# Bounds from the two-particle reduced Hamiltonian: 7 electrons in 5 orbitals of BeF at 1.23 Å

BeF, with its nuclei 1.23 Å apart along z. We keep 7 electrons in 5 localized ROHF/cc-pVDZ orbitals of the doublet, and freeze the other 6. Filled in the mean field: 1 = px(F), 2 = py(F), 3 = σ(Be–F). Half filled: 4 = sp(Be). Empty: 5 = py(Be).

H = Σ h_pq E_pq + ½ Σ (pq|rs) (E_pq E_rs − δ_qr E_ps), where E_pq = a†_p↑ a_q↑ + a†_p↓ a_q↓. It is defined by these rounded integrals, in units of 10 millihartree, with h_pq = h_qp and (pq|rs) = (qp|rs) = (rs|pq). Any others are zero.
h11 = −470, h22 = −470, h33 = −576, h44 = −191, h55 = −225, h25 = 61, h34 = 17
(11|11) = 83, (11|22) = 75, (11|33) = 82, (11|44) = 26, (11|55) = 35, (22|22) = 83, (22|33) = 82, (22|44) = 26, (22|55) = 37, (33|33) = 96, (33|44) = 28, (33|55) = 39, (44|44) = 40, (44|55) = 34, (55|55) = 37
(12|12) = 4, (13|13) = 15, (15|15) = 1, (23|23) = 15, (25|25) = 6, (35|35) = 1, (45|45) = 6
(11|25) = −13, (11|34) = −3, (22|25) = −15, (22|34) = −3, (33|25) = −13, (33|34) = −4, (44|25) = 2
(12|15) = −1, (23|35) = −3, (23|45) = 2, (24|45) = 1, (25|34) = 1, (35|45) = 1

Proved bounds are rounded outwards, and the gaps between them come from the printed numbers. Means, estimates and other approximate numbers below are rounded one at a time, so a list of them can miss its exact total in the last digit, and one that shows as zero may just be small. The bounds and gains that are used to compare choices come from unrounded coefficients, so a proof with rounded ones can differ from them. Choices that are combined are tuned again together, so their gains do not simply add.

The aim is to bound the lowest energy E of 7 electrons from below, with a proof that diagonalizes only a two-particle matrix.

## A trial state

H is small enough to diagonalize numerically, so we use the ground state and its energy to choose a short trial state, allowing up to nine configurations and 36 determinants in all. For an upper bound, mix these configurations, where |222↑0⟩ means a†_1↑ a†_1↓ a†_2↑ a†_2↓ a†_3↑ a†_3↓ a†_4↑ acting on the vacuum, and so on:
φ1 = |222↑0⟩
φ2 = |202↑2⟩
The determinant |222↑0⟩ has the energy −2·470 − 2·470 − 2·576 − 191 + 83 + 83 + 96 + 4·75 + 4·82 + 2·26 + 4·82 + 2·26 + 2·28 − 2·4 − 2·15 − 2·15 = −1913. By the Slater–Condon rules, the lower triangle of ⟨φi|H + 1913|φj⟩ is
φ1: 0
φ2: 6, 156
Take ψ = 20 φ1 − φ2. Then ⟨ψ|H + 1913|ψ⟩ = −84 and ⟨ψ|ψ⟩ = 401, so E ≤ −1913 − 84/401 ≤ −1913.20.

## Putting every pair in the lowest pair state

Each of N particles belongs to N − 1 pairs, so H is the sum over all pairs of M/(N − 1), where M = h(1) + h(2) + (N − 1) v(1, 2) is Coleman's reduced Hamiltonian for two particles, and v is the repulsion. If M's lowest eigenvalue is m, then M − m is a sum of projectors on pair states, each of which contributes the square of an operator that removes a pair. There are N(N − 1)/2 pairs, so E ≥ N m/2.

Write s12 for the singlet pair state of orbitals 1 and 2, t12 for their triplets, and so on. The diagonal of M is 2 h_pp + (N − 1)(pp|pp) for s_pp, and h_pp + h_qq + (N − 1)((pp|qq) ± (pq|pq)) for s_pq and t_pq. All eigenvalues below include the off-diagonal elements too, and were bounded in exact arithmetic.

With N = 7 electrons, the diagonal is
s11 −442, s12 −466, s13 −464, s14 −505, s15 −479, s22 −442, s23 −464, s24 −505, s25 −437, s33 −576, s34 −599, s35 −561, s44 −142, s45 −176, s55 −228
t12 −514, t13 −644, t14 −505, t15 −491, t23 −644, t24 −505, t25 −509, t34 −599, t35 −573, t45 −248
Its lowest singlet and triplet eigenvalues are at least −648.52 and −644.13, so E ≥ −3.5·648.52 = −2269.82.

The same can be done with the 3 holes. The completely filled state has the energy −1765. Holes repel each other as electrons do, and their one-particle matrix is minus the Fock matrix of that state, h′_pq = −h_pq − Σ_r (2 (pq|rr) − (pr|rq)):
h′11 = −29, h′22 = −28, h′33 = 49, h′44 = −71, h′55 = −88, h′25 = −1

With N = 3 holes, the diagonal is
s11 108, s12 101, s13 214, s14 −48, s15 −45, s22 110, s23 215, s24 −47, s25 −30, s33 290, s34 34, s35 41, s44 −62, s45 −79, s55 −102
t12 85, t13 154, t14 −48, t15 −49, t23 155, t24 −47, t25 −54, t34 34, t35 37, t45 −103
Its lowest singlet and triplet eigenvalues are at least −106.01 and −103.06, so E ≥ −1765 − 1.5·106.01 = −1924.015.

Holes do better, so go on with holes. The bound is still about 10.8 below the upper bound.

## Limits on how the pairs can be distributed

From now on let s12 and t12 also stand for the mean numbers of hole pairs in those states, and n1 for the mean number of holes in orbital 1. Counting pairs gives 2 n1 = 2 s11 + Σ_q (s1q + t1q), over q ≠ 1. The bound lets all 3 pairs sit in one state, which fermions can't do. None of these quantities can be negative:
- 1.5 − Σ s, summed over all singlet states, which is half the excess of the total spin squared over its least value.
- 1 − n_p + s_pp, 2 − n_p − n_q + 2 s_pq and 6 − 3 n_p − 3 n_q + 2 t_pq, from squaring the operators that add a pair of holes (the D condition).
- n_p − 2 s_pp, n_p + s_pq − t_pq and 3 n_p − 3 s_pq − t_pq, from squaring the operators that flip a spin in p, or move a particle from p to q without or with a spin matrix (the G condition).
Subtracting any positive multiples of them from H only lowers it, and changes only the diagonal of M and a constant. Subtracting x s_pq or x t_pq lowers that element by 2x, and subtracting x n_p lowers each element by x for each of its particles in p.

Optimizing all 71 quantities together shows that they could raise the bound to about −1915.19 (computed, not proved), and we look for a short proof that comes close to that. We add a few quantities at a time, and stop when the rest would close little of the gap to the upper bound.

## Round 1

The bound so far would be reached by about these numbers of pairs, after sharing out any under 0.1 among the rest:
s44 = 0.21, s55 = 2.79
They imply n ≈ (0.00, 0.00, 0.00, 0.21, 2.79), against (0.00, 0.00, 0.00, 1.00, 2.00) in ψ. That puts more than two holes in orbital 5. By itself a quantity can help only if it is negative for these numbers, and it can be used most heavily if it is nearly zero in ψ. Each table has a selection of the quantities not yet subtracted. Of those that are clearly negative, it has up to seven that are most negative compared with their effect on M, and any with Σ s. Of those that are clearly positive, it has the one that is smallest in ψ. The last column is what each quantity would add alone, with the best multiples (computed, not proved).

| quantity | for these numbers | in ψ | gain |
| --- | --- | --- | --- |
| 1.5 − Σ s | −1.50 | 0.00 | 2.2 |
| 1 − n4 + s44 | 1.00 | 0.00 | 0.0 |
| n5 − 2 s55 | −2.79 | 0.00 | 2.9 |
| 2 − n1 − n5 + 2 s15 | −0.79 | 0.00 | 2.7 |
| 6 − 3 n1 − 3 n5 + 2 t15 | −2.37 | 0.01 | 2.7 |
| 2 − n2 − n5 + 2 s25 | −0.79 | 0.00 | 2.7 |
| 2 − n4 − n5 + 2 s45 | −1.00 | 0.00 | 6.6 |
| 6 − 3 n4 − 3 n5 + 2 t45 | −3.00 | 0.01 | 2.2 |

Optimizing these together, and leaving out those that add little, leads us to subtract
1.5(1.5 − Σ s) + 6.6(2 − n4 − n5 + 2 s45)

This leaves the constant 15.45 to pay, and the diagonal of M becomes
s11 111, s12 104, s13 217, s14 −38.4, s15 −35.4, s22 113, s23 218, s24 −37.4, s25 −20.4, s33 293, s34 43.6, s35 50.6, s44 −45.8, s45 −89.2, s55 −85.8
t12 85, t13 154, t14 −41.4, t15 −42.4, t23 155, t24 −40.4, t25 −47.4, t34 40.6, t35 43.6, t45 −89.8
Its lowest singlet and triplet eigenvalues are at least −89.86 and −89.87, so E ≥ −1765 − 1.5·89.87 − 15.45 = −1915.255.

## Where the slack is

As we saw, all the quantities together give about −1915.19. They only change the diagonal of M. The full D, Q and G conditions, whose squares also mix different orbitals, would give about −1913.35 with the same limit on the spin (both computed, not proved).

The lower bound is at most 2.06 below the upper bound. Evaluating each nonnegative part in ψ shows where that slack lies.

| part | slack |
| --- | --- |
| 1.5(1.5 − Σ s) | 0.00 |
| 6.6(2 − n4 − n5 + 2 s45) | 0.02 |
| the pairs above the lowest eigenvalue of M | 2.03 |
| rounding of the total and of the rows above | 0.01 |

## Result

So, rounding outwards, −1915.26 ≤ E ≤ −1913.20 is proved for this Hamiltonian. The window is 2.06 wide (about 21 millihartree). Diagonalizing in floating point gives E ≈ −1913.33, which isn't part of the proof.

# The same method for 7 electrons in 5 orbitals of BeF at 1.90 Å

BeF, with its nuclei 1.90 Å apart along z. We keep 7 electrons in 5 localized ROHF/cc-pVDZ orbitals of the doublet, and freeze the other 6. Filled in the mean field: 1 = px(F), 2 = py(F), 3 = σ(Be–F). Half filled: 4 = sp(Be). Empty: 5 = py(Be).

H = Σ h_pq E_pq + ½ Σ (pq|rs) (E_pq E_rs − δ_qr E_ps), where E_pq = a†_p↑ a_q↑ + a†_p↓ a_q↓. It is defined by these rounded integrals, in units of 10 millihartree, with h_pq = h_qp and (pq|rs) = (qp|rs) = (rs|pq). Any others are zero.
h11 = −447, h22 = −447, h33 = −478, h44 = −171, h55 = −182, h25 = 40, h34 = 32
(11|11) = 85, (11|22) = 77, (11|33) = 74, (11|44) = 21, (11|55) = 25, (22|22) = 85, (22|33) = 74, (22|44) = 21, (22|55) = 26, (33|33) = 88, (33|44) = 25, (33|55) = 30, (44|44) = 41, (44|55) = 34, (55|55) = 36
(12|12) = 4, (13|13) = 8, (23|23) = 8, (25|25) = 2, (34|34) = 1, (35|35) = 1, (45|45) = 6
(11|25) = −9, (11|34) = −7, (22|25) = −10, (22|34) = −7, (33|25) = −7, (33|34) = −8, (44|25) = 1, (44|34) = 1, (55|25) = 1, (55|34) = 1
(12|15) = −1, (13|14) = −1, (23|24) = −1, (23|45) = 1, (25|34) = 1, (35|45) = 1

The aim is to bound the lowest energy E of 7 electrons from below, with a proof that diagonalizes only a two-particle matrix.

## A trial state

H is small enough to diagonalize numerically, so we use the ground state and its energy to choose a short trial state, allowing up to nine configurations and 36 determinants in all. For an upper bound, mix these configurations, where |222↑0⟩ means a†_1↑ a†_1↓ a†_2↑ a†_2↓ a†_3↑ a†_3↓ a†_4↑ acting on the vacuum, and so on:
φ1 = |222↑0⟩
φ2 = |202↑2⟩
The determinant |222↑0⟩ has the energy −2·447 − 2·447 − 2·478 − 171 + 85 + 85 + 88 + 4·77 + 4·74 + 2·21 + 4·74 + 2·21 + 2·25 − 2·4 − 2·8 − 2·8 − 1 = −1664. By the Slater–Condon rules, the lower triangle of ⟨φi|H + 1664|φj⟩ is
φ1: 0
φ2: 2, 139
Take ψ = 50 φ1 − φ2. Then ⟨ψ|H + 1664|ψ⟩ = −61 and ⟨ψ|ψ⟩ = 2501, so E ≤ −1664 − 61/2501 ≤ −1664.02.

## Putting every pair in the lowest pair state

All eigenvalues below include the off-diagonal elements too, and were bounded in exact arithmetic.

With N = 7 electrons, the diagonal is
s11 −384, s12 −408, s13 −433, s14 −492, s15 −479, s22 −384, s23 −433, s24 −492, s25 −461, s33 −428, s34 −493, s35 −474, s44 −96, s45 −113, s55 −148
t12 −456, t13 −529, t14 −492, t15 −479, t23 −529, t24 −492, t25 −485, t34 −505, t35 −486, t45 −185
Its lowest singlet and triplet eigenvalues are at least −509.36 and −530.08, so E ≥ −3.5·530.08 = −1855.28.

The same can be done with the 3 holes. The completely filled state has the energy −1547. Holes repel each other as electrons do, and their one-particle matrix is minus the Fock matrix of that state, h′_pq = −h_pq − Σ_r (2 (pq|rr) − (pr|rq)):
h′11 = −20, h′22 = −20, h′33 = 2, h′44 = −65, h′55 = −75, h′25 = −2

With N = 3 holes, the diagonal is
s11 130, s12 122, s13 146, s14 −43, s15 −45, s22 130, s23 146, s24 −43, s25 −39, s33 180, s34 −11, s35 −11, s44 −48, s45 −60, s55 −78
t12 106, t13 114, t14 −43, t15 −45, t23 114, t24 −43, t25 −47, t34 −15, t35 −15, t45 −84
Its lowest singlet and triplet eigenvalues are at least −82.34 and −84.03, so E ≥ −1547 − 1.5·84.03 = −1673.045.

Holes do better, so go on with holes. The bound is still about 9.0 below the upper bound.

## Limits on how the pairs can be distributed

From now on let s12 and t12 also stand for the mean numbers of hole pairs in those states, and n1 for the mean number of holes in orbital 1. Counting pairs gives 2 n1 = 2 s11 + Σ_q (s1q + t1q), over q ≠ 1. None of these quantities can be negative:
- 1.5 − Σ s, summed over all singlet states, which is half the excess of the total spin squared over its least value.
- 1 − n_p + s_pp, 2 − n_p − n_q + 2 s_pq and 6 − 3 n_p − 3 n_q + 2 t_pq, from squaring the operators that add a pair of holes (the D condition).
- n_p − 2 s_pp, n_p + s_pq − t_pq and 3 n_p − 3 s_pq − t_pq, from squaring the operators that flip a spin in p, or move a particle from p to q without or with a spin matrix (the G condition).
Subtracting x s_pq or x t_pq lowers that element by 2x, and subtracting x n_p lowers each element by x for each of its particles in p.

Optimizing all 71 quantities together shows that they could raise the bound to about −1666.26 (computed, not proved), and we look for a short proof that comes close to that.

## Round 1

The bound so far would be reached by about these numbers of pairs, after sharing out any under 0.1 among the rest:
t45 = 3
They imply n ≈ (0.00, 0.00, 0.00, 1.50, 1.50), against (0.00, 0.00, 0.00, 1.00, 2.00) in ψ. The last column is what each quantity would add alone, with the best multiples (computed, not proved).

| quantity | for these numbers | in ψ | gain |
| --- | --- | --- | --- |
| 1.5 − Σ s | 1.50 | 0.00 | 0.0 |
| 1 − n4 + s44 | −0.50 | 0.00 | 0.8 |
| 1 − n5 + s55 | −0.50 | 0.00 | 0.8 |
| 2 − n4 − n5 + 2 s45 | −1.00 | 0.00 | 5.9 |
| n4 + s45 − t45 | −1.50 | 0.00 | 2.1 |
| n5 + s45 − t45 | −1.50 | 1.00 | 0.9 |

Optimizing these together, and leaving out those that add little, leads us to subtract
1.7(1 − n5 + s55) + 5.9(2 − n4 − n5 + 2 s45)

This leaves the constant 13.5 to pay, and the diagonal of M becomes
s11 130, s12 122, s13 146, s14 −37.1, s15 −37.4, s22 130, s23 146, s24 −37.1, s25 −31.4, s33 180, s34 −5.1, s35 −3.4, s44 −36.2, s45 −70.1, s55 −66.2
t12 106, t13 114, t14 −37.1, t15 −37.4, t23 114, t24 −37.1, t25 −39.4, t34 −9.1, t35 −7.4, t45 −70.5
Its lowest singlet and triplet eigenvalues are at least −70.55 and −70.53, so E ≥ −1547 − 1.5·70.55 − 13.5 = −1666.325.

## Where the slack is

As we saw, all the quantities together give about −1666.26. They only change the diagonal of M. The full D, Q and G conditions, whose squares also mix different orbitals, would give about −1664.09 with the same limit on the spin (both computed, not proved).

The lower bound is at most 2.31 below the upper bound.

| part | slack |
| --- | --- |
| 1.7(1 − n5 + s55) | 0.00 |
| 5.9(2 − n4 − n5 + 2 s45) | 0.00 |
| the pairs above the lowest eigenvalue of M | 2.30 |
| rounding of the total and of the rows above | 0.01 |

## Result

So, rounding outwards, −1666.33 ≤ E ≤ −1664.02 is proved for this Hamiltonian. The window is 2.31 wide (about 23 millihartree). Diagonalizing in floating point gives E ≈ −1664.09, which isn't part of the proof.

# The same method for 7 electrons in 5 orbitals of BeF at 3.35 Å

BeF, with its nuclei 3.35 Å apart along z. We keep 7 electrons in 5 localized ROHF/cc-pVDZ orbitals of the doublet, and freeze the other 6. Filled in the mean field: 1 = px(F), 2 = py(F), 3 = s(Be). Half filled: 4 = pz(F). Empty: 5 = py(Be).

H = Σ h_pq E_pq + ½ Σ (pq|rs) (E_pq E_rs − δ_qr E_ps), where E_pq = a†_p↑ a_q↑ + a†_p↓ a_q↓. It is defined by these rounded integrals, in units of 10 millihartree, with h_pq = h_qp and (pq|rs) = (qp|rs) = (rs|pq). Any others are zero.
h11 = −435, h22 = −435, h33 = −145, h44 = −439, h55 = −127, h25 = 4, h34 = 20
(11|11) = 92, (11|22) = 83, (11|33) = 16, (11|44) = 84, (11|55) = 15, (22|22) = 92, (22|33) = 16, (22|44) = 84, (22|55) = 15, (33|33) = 34, (33|44) = 16, (33|55) = 34, (44|44) = 94, (44|55) = 15, (55|55) = 37
(12|12) = 5, (14|14) = 5, (24|24) = 5, (35|35) = 7
(11|25) = −1, (11|34) = −4, (22|25) = −1, (22|34) = −4, (33|34) = 1, (44|25) = −1, (44|34) = −5, (55|34) = 1
(35|45) = 1

The aim is to bound the lowest energy E of 7 electrons from below, with a proof that diagonalizes only a two-particle matrix.

## A trial state

H is small enough to diagonalize numerically, so we use the ground state and its energy to choose a short trial state, allowing up to nine configurations and 36 determinants in all. For an upper bound, mix these configurations, where |2↑220⟩ means a†_1↑ a†_1↓ a†_2↑ a†_3↑ a†_3↓ a†_4↑ a†_4↓ acting on the vacuum, and so on:
φ1 = |2↑220⟩
φ2 = |2↑022⟩
The determinant |2↑220⟩ has the energy −2·435 − 435 − 2·145 − 2·439 + 92 + 34 + 94 + 2·83 + 4·16 + 4·84 + 2·16 + 2·84 + 4·16 − 5 − 2·5 − 5 = −1443. By the Slater–Condon rules, the lower triangle of ⟨φi|H + 1443|φj⟩ is
φ1: 0
φ2: 7, 29
Take ψ = 10 φ1 − 2 φ2. Then ⟨ψ|H + 1443|ψ⟩ = −164 and ⟨ψ|ψ⟩ = 104, so E ≤ −1443 − 164/104 ≤ −1444.57.

## Putting every pair in the lowest pair state

All eigenvalues below include the off-diagonal elements too, and were bounded in exact arithmetic.

With N = 7 electrons, the diagonal is
s11 −318, s12 −342, s13 −484, s14 −340, s15 −472, s22 −318, s23 −484, s24 −340, s25 −472, s33 −86, s34 −488, s35 −26, s44 −314, s45 −476, s55 −32
t12 −402, t13 −484, t14 −400, t15 −472, t23 −484, t24 −400, t25 −472, t34 −488, t35 −110, t45 −476
Its lowest singlet and triplet eigenvalues are at least −492.56 and −488, so E ≥ −3.5·492.56 = −1723.96.

The same can be done with the 3 holes. The completely filled state has the energy −1345. Holes repel each other as electrons do, and their one-particle matrix is minus the Fock matrix of that state, h′_pq = −h_pq − Σ_r (2 (pq|rr) − (pr|rq)):
h′11 = −43, h′22 = −43, h′33 = −46, h′44 = −43, h′55 = −61, h′25 = 1, h′34 = −1

With N = 3 holes, the diagonal is
s11 98, s12 90, s13 −57, s14 92, s15 −74, s22 98, s23 −57, s24 92, s25 −74, s33 −24, s34 −57, s35 −25, s44 102, s45 −74, s55 −48
t12 70, t13 −57, t14 72, t15 −74, t23 −57, t24 72, t25 −74, t34 −57, t35 −53, t45 −74
Its lowest singlet and triplet eigenvalues are at least −74.19 and −74.06, so E ≥ −1345 − 1.5·74.19 = −1456.285.

Holes do better, so go on with holes. The bound is still about 11.7 below the upper bound.

## Limits on how the pairs can be distributed

From now on let s12 and t12 also stand for the mean numbers of hole pairs in those states, and n1 for the mean number of holes in orbital 1. Counting pairs gives 2 n1 = 2 s11 + Σ_q (s1q + t1q), over q ≠ 1. None of these quantities can be negative:
- 1.5 − Σ s, summed over all singlet states, which is half the excess of the total spin squared over its least value.
- 1 − n_p + s_pp, 2 − n_p − n_q + 2 s_pq and 6 − 3 n_p − 3 n_q + 2 t_pq, from squaring the operators that add a pair of holes (the D condition).
- n_p − 2 s_pp, n_p + s_pq − t_pq and 3 n_p − 3 s_pq − t_pq, from squaring the operators that flip a spin in p, or move a particle from p to q without or with a spin matrix (the G condition).
Subtracting x s_pq or x t_pq lowers that element by 2x, and subtracting x n_p lowers each element by x for each of its particles in p.

Optimizing all 71 quantities together shows that they could raise the bound to about −1448.84 (computed, not proved), and we look for a short proof that comes close to that.

## Round 1

The bound so far would be reached by about these numbers of pairs, after sharing out any under 0.1 among the rest:
s45 = 3
They imply n ≈ (0.00, 0.00, 0.00, 1.50, 1.50), against (0.00, 1.00, 0.08, 0.00, 1.92) in ψ. The last column is what each quantity would add alone, with the best multiples (computed, not proved).

| quantity | for these numbers | in ψ | gain |
| --- | --- | --- | --- |
| 1.5 − Σ s | −1.50 | 0.00 | 0.1 |
| 1 − n2 + s22 | 1.00 | 0.00 | 0.0 |
| 1 − n4 + s44 | −0.50 | 1.00 | 0.0 |
| 1 − n5 + s55 | −0.50 | 0.04 | 6.6 |
| 6 − 3 n4 − 3 n5 + 2 t45 | −3.00 | 0.23 | 0.1 |
| 3 n4 − 3 s45 − t45 | −4.50 | 0.00 | 0.1 |
| 3 n5 − 3 s45 − t45 | −4.50 | 5.77 | 0.1 |

Optimizing these together, and leaving out those that add little, leads us to subtract
0.4(1.5 − Σ s) + 15(1 − n5 + s55)

This leaves the constant 15.6 to pay, and the diagonal of M becomes
s11 98.8, s12 90.8, s13 −56.2, s14 92.8, s15 −58.2, s22 98.8, s23 −56.2, s24 92.8, s25 −58.2, s33 −23.2, s34 −56.2, s35 −9.2, s44 102.8, s45 −58.2, s55 −47.2
t12 70, t13 −57, t14 72, t15 −59, t23 −57, t24 72, t25 −59, t34 −57, t35 −38, t45 −59
Its lowest singlet and triplet eigenvalues are at least −59.05 and −59.06, so E ≥ −1345 − 1.5·59.06 − 15.6 = −1449.19.

## Where the slack is

As we saw, all the quantities together give about −1448.84. They only change the diagonal of M. The full D, Q and G conditions, whose squares also mix different orbitals, would give about −1444.70 with the same limit on the spin (both computed, not proved).

The lower bound is at most 4.62 below the upper bound.

| part | slack |
| --- | --- |
| 0.4(1.5 − Σ s) | 0.00 |
| 15(1 − n5 + s55) | 0.58 |
| the pairs above the lowest eigenvalue of M | 4.04 |

## Result

So −1449.19 ≤ E ≤ −1444.57 is proved for this Hamiltonian. The window is 4.62 wide (about 46 millihartree). Diagonalizing in floating point gives E ≈ −1444.69, which isn't part of the proof.

# The same method for two empty orbitals and two lone pairs of the nitronium ion with its O1–N and N–O3 bonds stretched to 2.15 Å

The nitronium ion (NO₂⁺, SMILES O=[N+]=O, with its heavy atoms numbered from the left), with its O1–N and N–O3 bonds stretched from 1.09 to 2.15 Å. It lies along z. We keep 4 electrons in 4 localized RHF/cc-pVDZ orbitals, and freeze the other 18. Filled in the mean field: 1 = pz(N), 2 = px(O3). Empty: 3 = pz(O1), 4 = pz(O3).

H = Σ h_pq E_pq + ½ Σ (pq|rs) (E_pq E_rs − δ_qr E_ps), where E_pq = a†_p↑ a_q↑ + a†_p↓ a_q↓. It is defined by these rounded integrals, in units of 5 millihartree, with h_pq = h_qp and (pq|rs) = (qp|rs) = (rs|pq). Any others are zero.
h11 = −454, h22 = −422, h33 = −200, h44 = −426, h13 = −21, h14 = 7, h34 = 1
(11|11) = 147, (11|22) = 53, (11|33) = 57, (11|44) = 57, (22|22) = 156, (22|33) = 26, (22|44) = 143, (33|33) = 161, (33|44) = 26, (44|44) = 161
(13|13) = 4, (14|14) = 4, (24|24) = 8
(11|13) = 14, (11|14) = 14, (11|34) = 2, (22|13) = 4, (22|14) = −11, (33|13) = −12, (33|14) = 4, (44|13) = 4, (44|14) = −12
(12|24) = −1, (13|14) = 2

The aim is to bound the lowest energy E of 4 electrons from below, with a proof that diagonalizes only a two-particle matrix.

## A trial state

H is small enough to diagonalize numerically, so we use the ground state and its energy to choose a short trial state, allowing up to nine configurations and 36 determinants in all. For an upper bound, mix these configurations, where |2↑0↑⟩ means a†_1↑ a†_1↓ a†_2↑ a†_4↑ acting on the vacuum, and so on:
φ1 = |2↑0↑⟩
φ2 = |2↑↑0⟩
The determinant |2↑0↑⟩ has the energy −2·454 − 422 − 426 + 147 + 2·53 + 2·57 + 143 − 4 − 8 = −1258. By the Slater–Condon rules, the lower triangle of ⟨φi|H + 1258|φj⟩ is
φ1: 0
φ2: 3, 117
Take ψ = 20 φ1 − φ2. Then ⟨ψ|H + 1258|ψ⟩ = −3 and ⟨ψ|ψ⟩ = 401, so E ≤ −1258 − 3/401 ≤ −1258.00.

## Putting every pair in the lowest pair state

All eigenvalues below include the off-diagonal elements too, and were bounded in exact arithmetic.

With N = 4 electrons, the diagonal is
s11 −467, s12 −717, s13 −471, s14 −697, s22 −376, s23 −544, s24 −395, s33 83, s34 −548, s44 −369
t12 −717, t13 −495, t14 −721, t23 −544, t24 −443, t34 −548
Its lowest singlet and triplet eigenvalues are at least −722.24 and −721.47, so E ≥ −2·722.24 = −1444.48.

The same can be done with the 4 holes. The completely filled state has the energy −963. Holes repel each other as electrons do, and their one-particle matrix is minus the Fock matrix of that state, h′_pq = −h_pq − Σ_r (2 (pq|rr) − (pr|rq)):
h′11 = −19, h′22 = −170, h′33 = −175, h′44 = −175, h′13 = 3, h′14 = 4, h′34 = −3

With N = 4 holes, the diagonal is
s11 403, s12 −30, s13 −11, s14 −11, s22 128, s23 −267, s24 108, s33 133, s34 −272, s44 133
t12 −30, t13 −35, t14 −35, t23 −267, t24 60, t34 −272
Its lowest singlet and triplet eigenvalues are at least −273.79 and −273.99, so E ≥ −963 − 2·273.99 = −1510.98.

Electrons do better, so go on with electrons. The bound is still about 186.5 below the upper bound.

## Limits on how the pairs can be distributed

From now on let s12 and t12 also stand for the mean numbers of electron pairs in those states, and n1 for the mean number of electrons in orbital 1. Counting pairs gives 3 n1 = 2 s11 + Σ_q (s1q + t1q), over q ≠ 1. The bound lets all 6 pairs sit in one state, which fermions can't do. None of these quantities can be negative:
- 3 − Σ s, summed over all singlet states, which is half the excess of the total spin squared over its least value.
- 1 − n_p + s_pp, 2 − n_p − n_q + 2 s_pq and 6 − 3 n_p − 3 n_q + 2 t_pq, from squaring the operators that add a pair of electrons (the Q condition).
- n_p − 2 s_pp, n_p + s_pq − t_pq and 3 n_p − 3 s_pq − t_pq, from squaring the operators that flip a spin in p, or move a particle from p to q without or with a spin matrix (the G condition).
Subtracting x s_pq or x t_pq lowers that element by 3x, and subtracting x n_p lowers each element by x for each of its particles in p.

Optimizing all 45 quantities together shows that they could raise the bound to about −1325.92 (computed, not proved), and we look for a short proof that comes close to that.

## Round 1

The bound so far would be reached by about these numbers of pairs, after sharing out any under 0.1 among the rest:
s11 = 0.43, s14 = 5.57
They imply n ≈ (2.14, 0.00, 0.00, 1.86), against (2.00, 1.00, 0.00, 1.00) in ψ. That puts more than two electrons in orbital 1. The last column is what each quantity would add alone, with the best multiples (computed, not proved).

| quantity | for these numbers | in ψ | gain |
| --- | --- | --- | --- |
| 3 − Σ s | −3.00 | 1.00 | 0.8 |
| 1 − n1 + s11 | −0.71 | 0.00 | 31.5 |
| n1 − 2 s11 | 1.28 | 0.00 | 0.0 |
| 1 − n4 + s44 | −0.86 | 0.00 | 2.0 |
| 6 − 3 n1 − 3 n2 + 2 t12 | −0.43 | 0.00 | 0.3 |
| 6 − 3 n1 − 3 n4 + 2 t14 | −6.00 | 0.00 | 0.8 |
| 3 n1 − 3 s14 − t14 | −10.28 | 3.01 | 1.5 |
| 3 n4 − 3 s14 − t14 | −11.14 | 0.00 | 1.5 |

Optimizing these together, and leaving out those that add little, leads us to subtract
101.3(1 − n1 + s11) + 16.6(3 n4 − 3 s14 − t14)

This leaves the constant 101.3 to pay, and the diagonal of M becomes
s11 −568.3, s12 −615.7, s13 −369.7, s14 −496.1, s22 −376, s23 −544, s24 −444.8, s33 83, s34 −597.8, s44 −468.6
t12 −615.7, t13 −393.7, t14 −619.7, t23 −544, t24 −492.8, t34 −597.8
Its lowest singlet and triplet eigenvalues are at least −623.04 and −623.07, so E ≥ −2·623.07 − 101.3 = −1347.44.

## Round 2

The bound so far would be reached by about these numbers of pairs, after sharing out any under 0.1 among the rest:
s11 = 1.08, s14 = 0.47, s34 = 0.29, t14 = 3.65, t34 = 0.51
They imply n ≈ (2.09, 0.00, 0.27, 1.64).

| quantity | for these numbers | in ψ | gain |
| --- | --- | --- | --- |
| 1 − n2 + s22 | 1.00 | 0.00 | 0.0 |
| 1 − n4 + s44 | −0.64 | 0.00 | 1.1 |
| 2 − n1 − n3 + 2 s13 | −0.36 | 0.00 | 11.7 |
| 6 − 3 n1 − 3 n3 + 2 t13 | −1.08 | 0.00 | 16.2 |
| 2 − n1 − n4 + 2 s14 | −0.79 | 0.00 | 1.5 |
| n1 + s14 − t14 | −1.09 | 1.00 | 0.6 |
| n4 + s14 − t14 | −1.54 | 0.00 | 1.4 |
| 3 n3 − 3 s34 − t34 | −0.58 | 0.01 | 1.7 |

Optimizing these together with the ones subtracted earlier, and leaving out those that add little, leads us to subtract, in all,
129.3(1 − n1 + s11) + 21.8(6 − 3 n1 − 3 n3 + 2 t13) + 13.3(3 n4 − 3 s14 − t14) + 5.8(3 n3 − 3 s34 − t34)

This leaves the constant 260.1 to pay, and the diagonal of M becomes
s11 −465.5, s12 −522.3, s13 −228.3, s14 −422.5, s22 −376, s23 −496, s24 −434.9, s33 179, s34 −487.7, s44 −448.8
t12 −522.3, t13 −383.1, t14 −526.3, t23 −496, t24 −482.9, t34 −522.5
Its lowest singlet and triplet eigenvalues are at least −534.5 and −534.5, so E ≥ −2·534.5 − 260.1 = −1329.1.

## Where the slack is

As we saw, all the quantities together give about −1325.92. They only change the diagonal of M. The full D, Q and G conditions, whose squares also mix different orbitals, would give about −1258.21 with the same limit on the spin (both computed, not proved).

The lower bound is at most 71.10 below the upper bound.

| part | slack |
| --- | --- |
| 129.3(1 − n1 + s11) | 0.00 |
| 21.8(6 − 3 n1 − 3 n3 + 2 t13) | 0.00 |
| 13.3(3 n4 − 3 s14 − t14) | 0.00 |
| 5.8(3 n3 − 3 s34 − t34) | 0.04 |
| the pairs above the lowest eigenvalue of M | 71.05 |
| rounding of the total and of the rows above | 0.01 |

## Result

So −1329.10 ≤ E ≤ −1258.00 is proved for this Hamiltonian. The window is 71.10 wide (about 356 millihartree). Diagonalizing in floating point gives E ≈ −1258.21, which isn't part of the proof.